9 repelling beads joined by 11 springs into a subdivided tetrahedron

Classical beads a to i move in three dimensions. Each of the springs ab, ae, ah, bc, bi, cd, de, df, fg, gh, gi has the energy r²/2, and each of the 36 pairs of beads adds 1/r, r being their distance. Springs can cross. Enclose the lowest energy E₀.

Bounds are rounded outwards (lower ones down, upper ones up), the best c down, and energies in other dimensions up. Gaps come from the printed bounds.

For any w > 0, 1/r ≥ m(w) − wr²/2 with m = (3/2)w^(1/3), and equality at w = 1/r³. Giving each pair a weight w leaves Σ m(w) plus a quadratic form in the positions, with the matrix Ω = L − L(w), where L is the springs' graph Laplacian and L(w) that of the weights. So Ω ⪰ 0 proves E₀ ≥ Σ m(w).

Equal weights. The degrees are 3, 3, 2, 3, 2, 2, 3, 2, 2, and det(λ − L) = λ(λ − 1)(λ − 2)(λ − 3)(λ − 4)(λ² − 6λ + 6)². Its lowest nonzero root, 1, must cover the eigenvalue 9w of L(w), so w = 0.1111 (rounded down) and E₀ ≥ 25.95.

Paths. There are 11, 17, 8 pairs at graph distances D = 1, 2, 3. Try w = c/D³. By Cauchy–Schwarz a pair's r² is at most D times the sum of r² along a shortest path, so it loads each spring there by c/D², shared equally among such paths. The loads, divided by c, are
ab: 1 + 4/4 + 2/9 = 2.2222
df fg: 1 + 3/4 + 3/9 = 2.0833
ae ah bc bi: 1 + 3/4 + (5/2)/9 = 2.0278
cd de gh gi: 1 + 3/4 + (3/2)/9 = 1.9167
Loads up to 1 keep Ω ⪰ 0, so c ≈ 0.4500. The unrounded c gives m ≈ 1.14946, 0.57473, 0.38315 and E₀ ≥ 25.47. Testing Ω directly allows c = 0.6067, for 28.14.

Free weights. E is convex in the Gram matrix of the beads, so its minimum in 8 dimensions is easy to find, and its unrounded distances give the best w, here rounded down.
pairs | D | r | w | m
ab | 1 | 1.395 | 0.368 | 1.07491
ae ah bc bi | 1 | 1.315 | 0.439 | 1.14002
cd de gh gi | 1 | 1.296 | 0.459 | 1.15708
df fg | 1 | 1.383 | 0.378 | 1.08456
ac ai be bh | 2 | 2.099 | 0.108 | 0.71433
ad ag bd bg | 2 | 1.996 | 0.125 | 0.75000
ce hi | 2 | 1.918 | 0.141 | 0.78072
cf ef fh fi | 2 | 2.213 | 0.0922 | 0.67764
ci eh | 2 | 2.280 | 0.0843 | 0.65771
dg | 2 | 2.304 | 0.0817 | 0.65088
af bf | 3 | 2.344 | 0.0776 | 0.63980
cg dh di eg | 3 | 2.633 | 0.0547 | 0.56940
ch ei | 3 | 2.979 | 0.0378 | 0.50341
Ω has the diagonal 1.21, 1.21, 0.584, 1.263, 0.584, 0.72, 1.263, 0.584, 0.584, and exact elimination finds only the positive pivots 1.21, 0.880, 0.285, 0.520, 0.07, 0.008, 0.01, 0.004. So E₀ ≥ 29.092. Weights of 14 digits (<0.01 s) give 29.109758, and with the best of 150 descents in 3D,
29.109758 ≤ E₀ ≤ 29.109759.

Relative to the upper bound, the gap is 11% with equal weights, 13% with paths, 3.3% with the best c and under 0.0001% with free weights. The relaxed optimum spans 3 dimensions (numerically), with Σx² = 7.85, 4.65, 4.39 along its principal axes. The best energies found in 1D (39.6362) and in 2D (30.6270) obey the same bound.